BH₃⁷⁺ as a square: a lower bound from the local energy, built term by term

An electron moves around these fixed nuclei, with positions (x, y, z) in bohr:
  1: charge 5 at (0.009, 0.009, 0)
  2: charge 1 at (−0.591, 0.009, 0)
  3: charge 1 at (−0.591, −0.591, 0)
  4: charge 1 at (0.009, −0.591, 0)
E is the ground-state energy. In atomic units, without the constant repulsion between the nuclei, H = −∇²/2 + V, where V is the sum over the nuclei of −(charge)/(distance from the nucleus). Write Δ for ∇².
A variational calculation with many Gaussians gives E ≈ −17.074 (computed). The task is to prove a lower bound without a basis set.

Terms that are alike share a coefficient, and are written as sums:
  Σ is over all the nuclei
  Σ_A is over nucleus 1
  Σ_B is over nuclei 2 and 4
  Σ_C is over nucleus 3
  Σ_K is over the pairs (1, 2) and (1, 4), 0.60 apart
  Σ_L is over the pairs (2, 3) and (4, 3), 0.60 apart
  Σ_M is over the pair (1, 3), 0.85 apart
  Σ_N is over the pair (2, 4), 0.85 apart
  Σ_T is over the triples (1, 2, 3) and (1, 4, 3)
  Σ_U is over the triple (1, 2, 4)
Inside a sum, a, b and d are the electron's distances from the first, second and third nucleus. So |∇a| = 1 and Δa = 2/a, and c = ∇a·∇b is the cosine of the angle between the directions to the two nuclei. Also r² = x² + y² + z².

The local energy of φ = exp(−S) is
  W = Hφ/φ = V + ΔS/2 − |∇S|²/2.
For any state ψ, integration by parts gives ⟨ψ|H − W|ψ⟩ = ∫|∇ψ − ψ∇φ/φ|²/2 ≥ 0, so E ≥ inf W (Barta's inequality). Here S must be finite inside the region. It may have cusps, but no kink across a surface, which would add a delta function to W. W is concave in the coefficients of S, so optimizing them is a convex problem with one constraint for each configuration, and only a few constraints are active. Adding a multiple of f to S changes W at the rate Δf/2 − ∇S·∇f. It can raise the best bound by at most its coefficient times the sum of these rates, weighted by the active constraints' Lagrange multipliers. Limits are for ε → 0⁺. Where W diverges, the constraint is that its leading coefficient is not negative, and the rates are those of that coefficient. The rates use the printed coefficients. Multipliers and optimized values are only computed. The multipliers add up to 1, apart from those where W diverges, and negligible ones are left out. “Proved” means that W ≥ the bound was verified for all configurations by interval arithmetic on boxes, with 1/r as a coordinate far away, and with each pole bounded through its coefficient. Proved bounds are rounded down, and the gaps and their percentages come from the bounds and E as printed.

Start with S = α Σ_A(a) + β Σ_B(a) + γ Σ_C(a), a product of orbitals on all the nuclei. W's poles at the nuclei must not be negative, so α ≥ 5, β ≥ 1 and γ ≥ 1. But far away all the ∇a are parallel, so |∇S|² tends to at least 64, and the best bound is only −32. S needs each cusp only near its own nucleus.

Each new term comes from a scan of simple ones, with additive constants sized from the variational calculation. Every candidate in turn is added, with all the coefficients roughly optimized, and one is picked by how close its bound comes to the computed E, with a penalty for a long formula. The other candidates shown are sampled afterwards, favouring those that gain, but leaving out any that beat it or nearly tie. Pairs of the candidates shown are tried too, though some may be skipped. A pair is kept only if it looks clearly better than those tried that include the term picked and have no tiny coefficient. The search also tries dropping a term that it added earlier, or changing any additive constant in it. These tries are reported only when they are adopted.

Round 1. About 300 candidates are tried for a term δf, including these:
  f = Σ_M(1/(0.2 + ab)), Δf = Σ_M(−2a/(b(0.2 + ab)²) − 2b/(a(0.2 + ab)²) − 2c/(0.2 + ab)² + 2a²/(0.2 + ab)³ + 2b²/(0.2 + ab)³ + 4abc/(0.2 + ab)³).
  f = ln(30 Σ_A(exp(−2.5a)) + Σ_B(exp(−2.5a)) + Σ_C(exp(−2.5a))).
  f = Σ_B(1/(0.02 + a²)), Δf = Σ_B(8a²/(0.02 + a²)³ − 6/(0.02 + a²)²).
  f = Σ_L(ab/(0.1 + a + b)), Δf = Σ_L(2a/(b(0.1 + a + b)) + 2b/(a(0.1 + a + b)) + 2c/(0.1 + a + b) − 2a(2 + c)/(0.1 + a + b)² − 2b(2 + c)/(0.1 + a + b)² + 4ab(1 + c)/(0.1 + a + b)³).
With all the coefficients optimized again:
  f | best δ | bound
  Σ_M(1/(0.2 + ab)) | −0.26 | −23.81
  ln(30 Σ_A(exp(−2.5a)) + Σ_B(exp(−2.5a)) + Σ_C(exp(−2.5a))) | −3.3 | −17.32
  Σ_B(1/(0.02 + a²)) | no gain (meaning under about 1% of what is left to gain)
  Σ_L(ab/(0.1 + a + b)) | 4.6 | −20.78
Keep ln(30 Σ_A(exp(−2.5a)) + Σ_B(exp(−2.5a)) + Σ_C(exp(−2.5a))), so that S = α Σ_A(a) + β Σ_B(a) + γ Σ_C(a) + δ ln(30 Σ_A(exp(−2.5a)) + Σ_B(exp(−2.5a)) + Σ_C(exp(−2.5a))).
With δ = −3.4, γ = 0.08, β = 0.03 and α = −3.29, E ≥ −17.34 is proved, which leaves a gap of 0.27 to the computed E.
At the optimum, the active constraints are:
  (1) (−0.26, −0.04, 0.19), 0.33 from nucleus 1: multiplier 0.61
  (2) (0.1, 0.1, 0), 0.13 from nucleus 1: multiplier 0.39

Round 2. About 290 candidates are tried for a term ηf, including these:
  f = Σ_L(ln(a² + b²)), Δf = Σ_L(12/(a² + b²) − 4a²/(a² + b²)² − 4b²/(a² + b²)² − 8abc/(a² + b²)²).
  f = Σ_K(ab/(1 + a + b)), Δf = Σ_K(2a/(b(1 + a + b)) + 2b/(a(1 + a + b)) + 2c/(1 + a + b) − 2a(2 + c)/(1 + a + b)² − 2b(2 + c)/(1 + a + b)² + 4ab(1 + c)/(1 + a + b)³).
  f = z²/(0.02 + r²)², Δf = 2/(0.02 + r²)² − 28z²/(0.02 + r²)³ + 24r²z²/(0.02 + r²)⁴.
  f = Σ_K(a/(1 + b)), Δf = Σ_K(2/(a(1 + b)) − 2a/(b(1 + b)²) − 2c/(1 + b)² + 2a/(1 + b)³).
  f = Σ_U(abd/(a + b + d)³).
  f = Σ_B(a²/(1 + a)), Δf = Σ_B(6/(1 + a) − 6a/(1 + a)² + 2a²/(1 + a)³).
  f = Σ_M(1/(a² + b²)), Δf = Σ_M(−12/(a² + b²)² + 8a²/(a² + b²)³ + 8b²/(a² + b²)³ + 16abc/(a² + b²)³).
With all the coefficients optimized again:
  f | rates at (1), (2) | weighted sum | best η | bound
  Σ_L(ln(a² + b²)) | 12.6, −19.1 | 0.24 | no gain
  Σ_K(ab/(1 + a + b)) | −0.57, 1.6 | 0.28 | 0.42 | −17.254
  z²/(0.02 + r²)² | 31, 620 | 260 | 0.000036 | −17.319
  Σ_K(a/(1 + b)) | −2.6, 2.6 | −0.57 | −0.33 | −17.176
  Σ_U(abd/(a + b + d)³) | −0.20, 0.028 | −0.11 | −0.43 | −17.295
  Σ_B(a²/(1 + a)) | 2.3, −3.2 | 0.16 | 0.23 | −17.311
  Σ_M(1/(a² + b²)) | −5.72, 11.4 | 0.96 | no gain
Keep Σ_K(a/(1 + b)), so that S = α Σ_A(a) + β Σ_B(a) + γ Σ_C(a) + δ ln(30 Σ_A(exp(−2.5a)) + Σ_B(exp(−2.5a)) + Σ_C(exp(−2.5a))) + η Σ_K(a/(1 + b)).
With η = −0.33, δ = −2.8, γ = 0.08, β = 0.031 and α = −1.436, E ≥ −17.178 is proved, which leaves a gap of 0.10.
At the optimum, the active constraints are:
  (1) (−0.06, −0.18, 0.2), 0.28 from nucleus 1: multiplier 0.38
  (2) (−0.19, 0.11, 0), 0.22 from nucleus 1: multiplier 0.25
  (3) (0.08, 0.08, 0), 0.10 from nucleus 1: multiplier 0.24
  (4) (−0.95, 0.2, 0), 0.41 from nucleus 2: multiplier 0.13

Round 3. About 290 candidates are tried for a term ζf, including these:
  f = Σ_N(ln(0.2 + ab)), Δf = Σ_N(2a/(b(0.2 + ab)) + 2b/(a(0.2 + ab)) + 2c/(0.2 + ab) − a²/(0.2 + ab)² − b²/(0.2 + ab)² − 2abc/(0.2 + ab)²).
  f = Σ_K(ln(a + b)), Δf = Σ_K(2/(a(a + b)) + 2/(b(a + b)) − 2(1 + c)/(a + b)²).
  f = Σ_T(ln(a + b + d)).
  f = Σ_M(ln(0.05 + (a − b)²)), Δf = Σ_M(4(a − b)/(a(0.05 + (a − b)²)) − 4(a − b)/(b(0.05 + (a − b)²)) + 4(1 − c)/(0.05 + (a − b)²) + 8(a − b)²(c − 1)/(0.05 + (a − b)²)²).
With all the coefficients optimized again:
  f | rates at (1), (2), (3), (4) | weighted sum | best ζ | bound
  Σ_N(ln(0.2 + ab)) | 2.8, 5.2, −6.4, −8.8 | −0.32 | −0.028 | −17.170
  Σ_K(ln(a + b)) | −1.3, 3.6, −0.67, −10 | −1.1 | −0.024 | −17.157
  Σ_T(ln(a + b + d)) | 3.1, 2.2, −5.3, −9.0 | −0.71 | −0.015 | −17.169
  Σ_M(ln(0.05 + (a − b)²)) | 8.3, 0.32, −20, 1.8 | −1.3 | no gain
Keep Σ_K(ln(a + b)), so that S = α Σ_A(a) + β Σ_B(a) + γ Σ_C(a) + δ ln(30 Σ_A(exp(−2.5a)) + Σ_B(exp(−2.5a)) + Σ_C(exp(−2.5a))) + η Σ_K(a/(1 + b)) + ζ Σ_K(ln(a + b)).
With ζ = −0.024, η = −0.23, δ = −3.1, γ = 0.06, β = 0.0783 and α = −2.237, E ≥ −17.16 is proved, which leaves a gap of 0.086.
At the optimum, the active constraints are:
  (1) (0.05, −0.23, 0), 0.24 from nucleus 1: multiplier 0.38
  (2) (−0.17, −0.17, 0.43), 0.50 from nucleus 1: multiplier 0.34
  (3) (0.07, 0.07, 0), 0.086 from nucleus 1: multiplier 0.22
  (4) (−1, 0.29, 0), 0.50 from nucleus 2: multiplier 0.06

Round 4. About 290 candidates are tried for a term κf, including these:
  f = Σ_M((a − b)⁴), Δf = Σ_M(8(a − b)³/a − 8(a − b)³/b + 24(1 − c)(a − b)²).
  f = 1/Σ(a), for which, with m for the sum, ∇m = Σ((1)∇a), Δm = Σ(2/a) and Δf = 2|∇m|²/m³ − Δm/m².
  f = Σ_L((a − b)⁴), Δf = Σ_L(8(a − b)³/a − 8(a − b)³/b + 24(1 − c)(a − b)²).
  f = Σ_B(1/(0.05 + a²)), Δf = Σ_B(8a²/(0.05 + a²)³ − 6/(0.05 + a²)²).
  f = Σ_K((a − b)³), Δf = Σ_K(−6a²/b + 30a + 6b²/a − 30b − 12ac + 12bc).
  f = Σ_U(abd/(a + b + d)³).
With all the coefficients optimized again:
  f | rates at (1), (2), (3), (4) | weighted sum | best κ | bound
  Σ_M((a − b)⁴) | 5.4, 0.78, −26, 0.022 | −3.4 | −0.015 | −17.133
  1/Σ(a) | −1.4, 1.3, 1.5, 1.3 | 0.32 | 0.021 | −17.154
  Σ_L((a − b)⁴) | −0.222, 0.116, 0.143, 0.370 | 0.0087 | no gain
  Σ_B(1/(0.05 + a²)) | −82, 38, 50, 68 | −3.2 | no gain
  Σ_K((a − b)³) | −2.7, −1.0, 16, −1.0 | 2.1 | 0.020 | −17.126
  Σ_U(abd/(a + b + d)³) | −0.23, −0.10, 0.46, −0.074 | −0.025 | no gain
Some of their pairs, including the one that looked best, as κf + νg:
  f | g | best κ, ν | bound
  Σ_M((a − b)⁴) | 1/Σ(a) | −0.012, 0.037 | −17.114
  1/Σ(a) | Σ_B(1/(0.05 + a²)) | 0.031, −0.00071 | −17.150
  1/Σ(a) | Σ_U(abd/(a + b + d)³) | 0.050, −0.20 | −17.145
  Σ_B(1/(0.05 + a²)) | Σ_K((a − b)³) | 0.00028, 0.019 | −17.124
Keep Σ_M((a − b)⁴) and 1/Σ(a), so that S = α Σ_A(a) + β Σ_B(a) + γ Σ_C(a) + δ ln(30 Σ_A(exp(−2.5a)) + Σ_B(exp(−2.5a)) + Σ_C(exp(−2.5a))) + η Σ_K(a/(1 + b)) + ζ Σ_K(ln(a + b)) + κ Σ_M((a − b)⁴) + ν/Σ(a).
With ν = 0.04, κ = −0.012, ζ = −0.03, η = −0.11, δ = −2.96, γ = 0.051, β = 0.1281 and α = −2.045, E ≥ −17.116 is proved, which leaves a gap of 0.042.
At the optimum, the active constraints are:
  (1) (0.06, 0.06, 0.21), 0.22 from nucleus 1: multiplier 0.53
  (2) (−0.03, −0.26, 0), 0.27 from nucleus 1: multiplier 0.26
  (3) (−0.81, 0.22, 0), 0.30 from nucleus 2: multiplier 0.1
  (4) (−0.16, −0.16, 0.4), 0.47 from nucleus 1: multiplier 0.05
  (5) (−0.09, 0.15, 0), 0.17 from nucleus 1: multiplier 0.04
  (6) (−0.002, −0.002, 0), 0.016 from nucleus 1: multiplier 0.02

Round 5. About 280 candidates are tried for a term τf, including these:
  f = z²/(0.2 + r²)², Δf = 2/(0.2 + r²)² − 28z²/(0.2 + r²)³ + 24r²z²/(0.2 + r²)⁴.
  f = Σ_N((a − b)²), Δf = Σ_N(12 − 4a/b − 4b/a − 4c).
  f = xy/√(0.05 + r²), Δf = 3r²xy/((0.05 + r²)²√(0.05 + r²)) − 7xy/((0.05 + r²)√(0.05 + r²)).
  f = Σ_L(ln(0.2 + ab)), Δf = Σ_L(2a/(b(0.2 + ab)) + 2b/(a(0.2 + ab)) + 2c/(0.2 + ab) − a²/(0.2 + ab)² − b²/(0.2 + ab)² − 2abc/(0.2 + ab)²).
  f = Σ_M(1/(a² + b²)).
Two more from the sample are left out, because their weighted sums of rates are unreliable.
With all the coefficients optimized again:
  f | rates at (1), (2), (3), (4), (5), (6) | weighted sum | best τ | bound
  z²/(0.2 + r²)² | −35, 14, 1.2, −12, 19, 25 | −14 | −0.00010 | −17.114
  Σ_N((a − b)²) | 1.5, −1.1, −4.1, 1.9, −1.3, 2.1 | 0.18 | no gain
  xy/√(0.05 + r²) | −0.69, −0.99, 2.6, −0.94, 4.0, −0.062 | −0.25 | no gain
  Σ_L(ln(0.2 + ab)) | −7.7, 17, −11, −1.8, −2.1, 21 | −0.52 | −0.038 | −17.103
  Σ_M(1/(a² + b²)) | 7.72, −19.2, 7.09, 6.74, 5.81, −20.6 | −0.034 | no gain
Keep Σ_L(ln(0.2 + ab)), so that S = α Σ_A(a) + β Σ_B(a) + γ Σ_C(a) + δ ln(30 Σ_A(exp(−2.5a)) + Σ_B(exp(−2.5a)) + Σ_C(exp(−2.5a))) + η Σ_K(a/(1 + b)) + ζ Σ_K(ln(a + b)) + κ Σ_M((a − b)⁴) + ν/Σ(a) + τ Σ_L(ln(0.2 + ab)).
With τ = −0.038, ν = 0.027, κ = −0.016, ζ = −0.025, η = −0.127, δ = −2.93, γ = 0.089, β = 0.186 and α = −1.978, E ≥ −17.105 is proved, which leaves a gap of 0.031.

In all, S = −1.978 Σ_A(a) + 0.186 Σ_B(a) + 0.089 Σ_C(a) − 2.93 ln(30 Σ_A(exp(−2.5a)) + Σ_B(exp(−2.5a)) + Σ_C(exp(−2.5a))) − 0.127 Σ_K(a/(1 + b)) − 0.025 Σ_K(ln(a + b)) − 0.016 Σ_M((a − b)⁴) + 0.027/Σ(a) − 0.038 Σ_L(ln(0.2 + ab))
gives E ≥ −17.105. The gap is 0.18% of the binding energy, −E.